The anatomy of a DQG certificate for PCl₂⁻ with Cl1–P–Cl2 at 135°, (12e, 8o)

The model geometry is C2v, with these bond lengths in Å: each P–Cl 2.18. Angle: Cl1–P–Cl2 100°. From there the angle Cl1–P–Cl2 is set to 135°. H is the Coulomb Hamiltonian of 12 electrons in the 8 natural orbitals of a ¹A₁ CASSCF/cc-pVDZ solution, with 19 inner orbitals (8 a₁, 2 a₂, 3 b₁, 6 b₂) kept full. This finite model is defined by its integrals in double precision, and its lower bounds say nothing about the continuum.

Orbitals (C2v labels; main atomic weights):
1 (a₁): mixed; Cl 3p 88%
2 (b₂): nonbonding; Cl 3p 98%
3 (a₁): σ(P–Cl); P 3s 52%, Cl 3p 41%
4 (b₁): P 3pπ
5 (b₂): σ(P–Cl); Cl 3p 75%, P 3p 23%
6 (a₁): σ*(P–Cl); Cl 3p 41%, P 3s 29%
7 (a₁): mixed; P 3p 68%, Cl 3p 24%
8 (b₂): σ*(P–Cl); P 3p 69%, Cl 3p 23%

The determinant Φ with occupations |22222200⟩ lies at −1259.7665 hartree. E is H's lowest singlet eigenvalue, in millihartree (mEh) from there, and −E will be called the correlation energy. Which spin and symmetry blocks of the D, Q and G conditions carry the lower bound, and which squares hold its slack?

Energy bounds are rounded outwards (lower ones down, upper ones up). The gaps and percentages that follow come from the printed numbers, except the channels' shares in Φ and Ψ, which are rounded to add up to 100%.

⟨H⟩ is linear in the one- and two-electron density matrices (the moments), so its minimum under conditions that every state obeys is a lower bound, here certified in interval arithmetic. The minimizing moments are called the optimum. With annihilators a, occupations n = a†a and their total N, ⟨B†B⟩ ≥ 0 for any linear combination B of monomials aa (D), a†a† (Q) or a†a (G). For aaa (T1) or a†aa (T2), the three-electron terms cancel in ⟨B†B + BB†⟩ ≥ 0. T2′ is ⟨B†B + CC†⟩ ≥ 0, where C is of type a†aa and B adds single annihilators to it. The moments are spin-invariant, and obey the sum rules ⟨X(N − 12)⟩ = ⟨XS_z⟩ = 0 for X = 1 or a†a. So the 12 electrons form 21 singlet and 45 triplet pairs, and the 4 holes 3 and 3. The singlet operators are P(p,q) = (a_p↑a_q↓ + a_q↑a_p↓)/√2, P(p,p) = a_p↑a_p↓ and C(p,q) = (a†_p↑a_q↑ + a†_p↓a_q↓)/√2, and the triplets are represented by R(p,q) = a_p↑a_q↑ and M(p,q) = a†_p↑a_q↓. Each condition thus splits into a singlet and a triplet channel, which are matrices with a row for each operator.

Full CI (120 ¹A₁ functions) gives a state Ψ with the leading weights |22222200⟩ 0.959, |22222020⟩ 0.0095, |22221111⟩ 0.0074, |22202220⟩ 0.0056, |22222002⟩ 0.0047, |22022220⟩ 0.0023 and occupations 1.998, 1.997, 1.992, 1.988, 1.983, 1.961, 0.052, 0.031. Ψ proves E ≤ −34.8061 and is numerically exact, so a lower bound's gap to that is its own slack. DQG gives E ≥ −36.268 in 0.3 s, a gap of 1.4619 mEh, or 4.2% of the correlation energy.

The multipliers found write H − L = Σ w B†B, with L the bound and w ≥ 0 in mEh, up to the sum rules and the spin average. So in Φ the squares add up to −L = 36.268 mEh. These are the largest, with the leading terms of each normalized B (all such details are uncertified).
block | terms of B that annihilate Φ | its other terms | w | ⟨B†B⟩ in Φ | product
Q singlet A₁ | 0.58 P†(3,6) − 0.55 P†(3,3) − 0.33 P†(6,6) + … | −0.08 P†(7,7) − 0.06 P†(8,8) | 850 | 0.010 | 8.50
G singlet A₁ | 0.69 C(5,8) − 0.41 C(3,7) − 0.39 C(6,7) + … | 0.15 C(2,2) − 0.09 C(4,4) − 0.08 C(7,6) + 0.07 C(8,5) + 0.07 C(1,1) + … | 576 | 0.015 | 8.64
G singlet B₂ | 0.62 C(6,8) − 0.52 C(5,7) − 0.35 C(1,8) + … | 0.08 C(8,6) − 0.06 C(7,5) + 0.04 C(7,2) − 0.03 C(8,1) + … | 486 | 0.011 | 5.35
Q singlet A₁ | 0.56 P†(2,2) + 0.51 P†(1,1) + 0.42 P†(5,5) + … | 0.05 P†(8,8) + 0.05 P†(7,7) | 445 | 0.0051 | 2.27
That is 68% of the sum.

In Ψ they add up to the gap, and the bound would be exact if every B annihilated Ψ. These are the largest there.
block | terms of B that annihilate Φ | its other terms | w | ⟨B†B⟩ in Ψ | product
G triplet A₁ | 0.58 M(3,6) − 0.44 M(3,3) − 0.37 M(1,6) + … | −0.02 M(7,6) + 0.02 M(8,5) | 886 | 0.00016 | 0.142
G singlet B₂ | 0.62 C(6,8) − 0.52 C(5,7) − 0.35 C(1,8) + … | 0.08 C(8,6) − 0.06 C(7,5) + 0.04 C(7,2) − 0.03 C(8,1) + … | 486 | 0.00025 | 0.122
G singlet A₁ | 0.69 C(5,8) − 0.41 C(3,7) − 0.39 C(6,7) + … | 0.15 C(2,2) − 0.09 C(4,4) − 0.08 C(7,6) + 0.07 C(8,5) + 0.07 C(1,1) + … | 576 | 0.00020 | 0.115
Q singlet A₁ | 0.58 P†(3,6) − 0.55 P†(3,3) − 0.33 P†(6,6) + … | −0.08 P†(7,7) − 0.06 P†(8,8) | 850 | 0.00010 | 0.0850
That is 32% of the sum.

Each channel's share of those two sums, over all its squares before rounding, and the bound without it:
channel | rows | in Φ | in Ψ | E ≥ without it | factor on the gap
D singlet | 36 | 4% | 4% | −36.725 | ×1.31
D triplet | 28 | < 1% | < 1% | −36.268 | ×1.00
Q singlet | 36 | 46% | 25% | −57.0 | ×15.2
Q triplet | 28 | 2% | 17% | −41.08 | ×4.29
G singlet | 64 | 41% | 30% | −55.4 | ×14.1
G triplet | 64 | 7% | 24% | −38.90 | ×2.80

Without the Q singlet, the optimum violates Q, for example on orbitals 4 [P 3pπ] and 7 [mixed]. Take B₁ = a†₇↑a†₇↓ and B₂ = a†₄↑a†₄↓.
rounded mean of | Ψ | optimum
B₁†B₁ = (1−n₇↑)(1−n₇↓) = 1 − n₇↑ − n₇↓ + n₇↑n₇↓ | 0.968 | 0.927
B₂†B₂ = (1−n₄↑)(1−n₄↓) = 1 − n₄↑ − n₄↓ + n₄↑n₄↓ | 0.006 | 0.004
B₁†B₂ = a₇↓a₇↑a†₄↑a†₄↓ = a†₄↑a†₄↓a₇↓a₇↑ | −0.074 | −0.171
In the last column the cross term's size exceeds the Cauchy–Schwarz limit √(0.927×0.004) = 0.061. For B = B₁ + 4B₂, ⟨B†B⟩ = 0.927 + 16×0.004 − 8×0.171 = −0.377, against 0.472 in Ψ.

Without the G singlet, the optimum violates G, for example on orbitals 2 [nonbonding] and 6 [σ*(P–Cl)]. Take B₁ = a†₂↑a₆↑ and B₂ = a†₂↓a₆↓.
rounded mean of | Ψ | optimum
B₁†B₁ = (1−n₂↑)n₆↑ = n₆↑ − n₂↑n₆↑ | 0.0010 | 0.0016
B₂†B₂ = (1−n₂↓)n₆↓ = n₆↓ − n₂↓n₆↓ | 0.0010 | 0.0016
B₁†B₂ = a†₆↑a₂↑a†₂↓a₆↓ = −a†₂↓a†₆↑a₆↓a₂↑ | −0.0003 | −0.0038
In the last column the cross term's size exceeds the Cauchy–Schwarz limit √(0.0016×0.0016) = 0.0016. For B = B₁ + B₂, ⟨B†B⟩ = 0.0016 + 0.0016 − 2×0.0038 = −0.0044, against 0.0014 in Ψ.

Without the Q triplet, the optimum violates Q, for example on orbitals 2 [nonbonding], 5 [σ(P–Cl)] and 8 [σ*(P–Cl)]. Take B₁ = a†₅↑a†₈↑ and B₂ = a†₂↑a†₈↑.
rounded mean of | Ψ | optimum
B₁†B₁ = (1−n₅↑)(1−n₈↑) = 1 − n₅↑ − n₈↑ + n₅↑n₈↑ | 0.0034 | 0.0009
B₂†B₂ = (1−n₂↑)(1−n₈↑) = 1 − n₂↑ − n₈↑ + n₂↑n₈↑ | 0.0005 | 0.0001
B₁†B₂ = −(1 − n₈↑)a†₂↑a₅↑ | −0.0012 | −0.0026
In the last column the cross term's size exceeds the Cauchy–Schwarz limit √(0.0009×0.0001) = 0.0003. For B = B₁ + B₂, ⟨B†B⟩ = 0.0009 + 0.0001 − 2×0.0026 = −0.0042, against 0.0015 in Ψ.

Without the G triplet, the optimum violates G, for example on orbital 4 [P 3pπ]. For B = a†₄↑a₄↓, B†B = (1−n₄↑)n₄↓ = n₄↓ − n₄↑n₄↓ has the rounded mean 0.0000 in Ψ, but −0.0018 in that optimum.

Without the D singlet, the optimum violates D, for example on orbitals 6 [σ*(P–Cl)], 7 [mixed] and 8 [σ*(P–Cl)]. Take B₁ = a₆↓a₆↑, B₂ = a₇↓a₇↑ and B₃ = a₈↓a₈↑.
rounded mean of | Ψ | optimum
B₁†B₁ = n₆↑n₆↓ | 0.9752 | 0.9745
B₂†B₂ = n₇↑n₇↓ | 0.0198 | 0.0237
B₃†B₃ = n₈↑n₈↓ | 0.0095 | 0.0096
B₁†B₂ = a†₆↑a†₆↓a₇↓a₇↑ | −0.0963 | −0.1057
B₁†B₃ = a†₆↑a†₆↓a₈↓a₈↑ | −0.0686 | −0.0673
B₂†B₃ = a†₇↑a†₇↓a₈↓a₈↑ | 0.0103 | −0.0011
For B = B₁ + 5B₂ + 7B₃, the last column gives ⟨B†B⟩ = 0.9745 + 25×0.0237 + 49×0.0096 − 10×0.1057 − 14×0.0673 − 70×0.0011 = −0.0388, against 0.7333 in Ψ.

Dropping a single symmetry block of G gives these lower bounds, and factors on the gap.
symmetry | rows | singlet | triplet
A₁ | 26 | −50.84 (×11.0) | −38.57 (×2.57)
A₂ | 6 | −36.284 (×1.01) | −36.282 (×1.01)
B₁ | 8 | −36.268 (×1.00) | −36.269 (×1.00)
B₂ | 24 | −43.90 (×6.22) | −36.415 (×1.10)

Adding three-index channels to DQG, one at a time:
added | rows | E ≥ | gap closed | seconds
T1 doublet | 168 | −35.985 | 19% | 0.6
T1 quartet | 56 | −36.268 | 0% | 0.4
T2′ doublet | 520 | −34.8370 | 98% | 3.4
T2′ quartet | 224 | −35.247 | 70% | 1.0
all four | 968 | −34.8368 | 98% | 4.8